LiHe⁴⁺ at a bond length of 6, 4fπ state: a lower bound for an excited state, by cutting at its nodes

An electron moves around two fixed nuclei on the z axis: A, of charge 3, at z = −3, and B, of charge 2, at z = 3. Its distances are a from A and b from B. In atomic units, without the constant Coulomb energy between A and B,
  H = −∇²/2 + V, with V = −3/a − 2/b.
Use the prolate spheroidal coordinates λ = (a + b)/6 and μ = (a − b)/6, and let p = λ² − μ², so that λ ≥ 1, −1 ≤ μ ≤ 1 and V = μ/(3p) − 5λ/(3p). The eigenfunctions with angular momentum 1 about the axis can be taken to be (x + iy) times a function of λ times a function of μ. E is the energy of the one with no nodes in λ and two nodes in μ, named here by its united-atom limit. Numerically, E ≈ −0.851552 (computed). The task is to prove E ≥ −0.852 without a basis set.

With the factor x + iy taken out, 18p(H + 0.852) acts as the sum of
  L = −(λ² − 1)∂²/∂λ² − 4λ∂/∂λ + 15.336λ² − 30λ and
  M = −(1 − μ²)∂²/∂μ² + 4μ∂/∂μ + 6μ − 15.336μ².
Let F be L's eigenvalue with no nodes, and G be M's with two nodes. If −0.852 is replaced by a higher energy, F + G falls, because p > 0, and it vanishes at E. So the claim is that F + G ≥ 0. Numerically F ≈ −3.3775 and G ≈ 3.3893, so the two lower bounds can afford to lose 0.0118 between them.

To bound an eigenvalue with n nodes, cut the range at any n points. Vanishing there is n conditions, so by the min–max principle the eigenvalue is at least the lowest of the pieces' own lowest eigenvalues, for functions that vanish at the cuts. Nothing is lost if the cuts are at the true nodes. By Barta's inequality, a piece's lowest eigenvalue is at least the infimum of w = Lφ/φ, or Mφ/φ, for any smooth φ that is positive inside it. Take φ to be exp(−S) times a factor that vanishes at the cuts, with separate coefficients in S on each piece. Each round works on one variable, and first tries moving its cuts, if any are free to move. If there are none, or that wins back too little of the loss, it adds a term instead. The terms to try are drawn at random from a short list, with some constants sized from the computed mean of λ. They are judged by the total over the pieces, since moving the cuts can share out a gain. Optimized values are only computed. The losses come from the printed numbers, as does the final percentage, which is rounded up.

λ needs no cut.
On λ ≥ 1, with φ = exp(−αλ),
  w = −α²(λ² − 1) + (4α − 30)λ + 15.336λ².
The best choice is α ≈ 2.97, for which inf w ≈ −3.78.

First cut μ at the nodes of the united atom's spherical harmonic, μ = −0.45 and 0.45. With only μ in S, some piece has no bound (computed), so include μ² too.
On −1 ≤ μ ≤ −0.45, with φ = (−0.45 − μ) exp(−αμ − βμ²),
  w = 2β(1 − μ²) + (6 − 4α)μ − (8β + 15.336)μ² − 2α(1 − μ²)/(−0.45 − μ) − 4μ/(−0.45 − μ) − 4βμ(1 − μ²)/(−0.45 − μ) − (1 − μ²)(α + 2βμ)².
The best choice is α ≈ 0.181 and β ≈ −1.05, for which inf w ≈ −5.4.
On −0.45 ≤ μ ≤ 0.45, with φ = (0.45 + μ)(0.45 − μ) exp(−αμ − βμ²),
  w = 2β(1 − μ²) + (6 − 4α)μ − (8β + 15.336)μ² − (10μ² − 2)/((0.45 + μ)(0.45 − μ)) − 4αμ(1 − μ²)/((0.45 + μ)(0.45 − μ)) − 8βμ²(1 − μ²)/((0.45 + μ)(0.45 − μ)) − (1 − μ²)(α + 2βμ)².
The best choice is α ≈ 0.225 and β ≈ −0.302, for which inf w ≈ 9.1.
On 0.45 ≤ μ ≤ 1, with φ = (μ − 0.45) exp(−αμ − βμ²),
  w = 2β(1 − μ²) + (6 − 4α)μ − (8β + 15.336)μ² + 2α(1 − μ²)/(μ − 0.45) + 4μ/(μ − 0.45) + 4βμ(1 − μ²)/(μ − 0.45) − (1 − μ²)(α + 2βμ)².
The best choice is α ≈ −0.629 and β ≈ −0.526, for which inf w ≈ 4.6.

Round 1. The bounds lose 0.40 on F and 8.8 on G, so work on G. The lowest piece is −1 ≤ μ ≤ −0.45. A piece's level rises as it shrinks, so adjust the cuts numerically, towards equal bounds. Rounded, the new cuts are at μ = −0.699 and 0.361, and inf w on the pieces is 3.314, 3.276 and 3.277.

Round 2. The bounds lose 0.40 on F and 0.11 on G, so work on F. The best S is about 2.97λ, for which w is −2.78, −3.72, −2.69, 13.10 and 95.79 at λ = 1, 1.3, 1.8, 3 and 5.3. Try another term in S:
  term | inf w
  ln(1 + λ) | −3.4314
  λ³ | not tried, as it would send w to −∞ for large λ
  ln(2 + λ) | −3.5296
  1/(2 + λ) | −3.3856
  ln(λ) | −3.4224
Keep 1/(2 + λ), so that S = αλ + β/(2 + λ).

Round 3. The bounds lose 0.0081 on F and 0.11 on G, so work on G. An attempt to move the cuts gains little. The piece whose bound is furthest below its own computed level is −0.699 ≤ μ ≤ 0.361, where the best S is about 0.748μ − 0.88μ², for which w is 4.63, 3.31, 3.36, 3.69 and 3.74 at μ = −0.6, −0.4, −0.2, 0.1 and 0.3. Try another term in S:
  term | inf w on each piece
  1/(2 − μ) | 3.316, 3.455, 3.280
  μ³ | 3.316, 3.481, 3.279
  ln(1 + μ²) | 3.316, 3.410, 3.278
Keep μ³, which has the highest total, so that S = αμ + βμ² + γμ³.

Round 4. The bounds lose 0.0081 on F and 0.11 on G, so work on G. The lowest piece is 0.361 ≤ μ ≤ 1. A piece's level rises as it shrinks, so adjust the cuts numerically, towards equal bounds. Rounded, the new cuts are at μ = −0.69993 and 0.36892, and inf w on the pieces is 3.3813, 3.3811 and 3.3810.

Round 5. The bounds lose 0.0081 on F and 0.0083 on G, so work on G. An attempt to move the cuts gains little. The piece whose bound is furthest below its own computed level is −0.69993 ≤ μ ≤ 0.36892, where the best S is about 0.76265μ − 0.9136μ² − 0.1546μ³, for which w is 3.4120, 3.3817, 3.3896, 3.3932 and 4.2198 at μ = −0.6, −0.4, −0.2, 0.1 and 0.3. Try another term in S:
  term | inf w on each piece
  μ⁶ | 3.3817, 3.3835, 3.3849
  μ⁴ | 3.3818, 3.3880, 3.3857
  ln(2 + μ) | 3.3817, 3.3859, 3.3861
Keep μ⁴, which has the highest total, so that S = αμ + βμ² + γμ³ + δμ⁴.

Round 6. The bounds lose 0.0081 on F and 0.0075 on G, so work on F. The best S is about 3.74906λ + 8.27/(2 + λ), for which w is −3.3433, −3.3856, −3.3662, −3.3743 and −0.7619 at λ = 1, 1.3, 1.8, 3 and 5.3. Try another term in S:
  term | inf w
  ln(λ) | −3.3780
  1/λ | −3.3779
  λ³ | not tried, as it would send w to −∞ for large λ
  ln(2 + λ) | −3.3794
  ln(1 + λ) | −3.3805
Keep 1/λ, so that S = αλ + β/(2 + λ) + γ/λ.

The bounds are now about −3.3779 and 3.3818, whose sum is safely positive. So it is enough to prove F ≥ −3.38 and G ≥ 3.38. On each piece, try subsets of the terms, and keep the fewest that leave room for rounding. Round their coefficients one at a time, optimizing the rest again. With these rounded coefficients, each piece's inequality is one for a polynomial on an interval, and is proved by Bernstein subdivision:
  λ ≥ 1: φ = exp(−S) with S = 3.7318λ + 7.83/(2 + λ) + 0.04/λ gives w ≥ −3.38
  −1 ≤ μ ≤ −0.69993: φ = (−0.69993 − μ) exp(−S) with S = 2.618μ + 0.103μ³ + 0.02μ⁴ gives w ≥ 3.38
  −0.69993 ≤ μ ≤ 0.36892: φ = (0.69993 + μ)(0.36892 − μ) exp(−S) with S = 0.7625μ − 0.914μ² − 0.155μ³ gives w ≥ 3.38
  0.36892 ≤ μ ≤ 1: φ = (μ − 0.36892) exp(−S) with S = −0.347μ − 0.644μ² + 0.009μ⁴ gives w ≥ 3.38
Hence F + G ≥ 0, and E ≥ −0.852, which is within 0.053% of the computed E.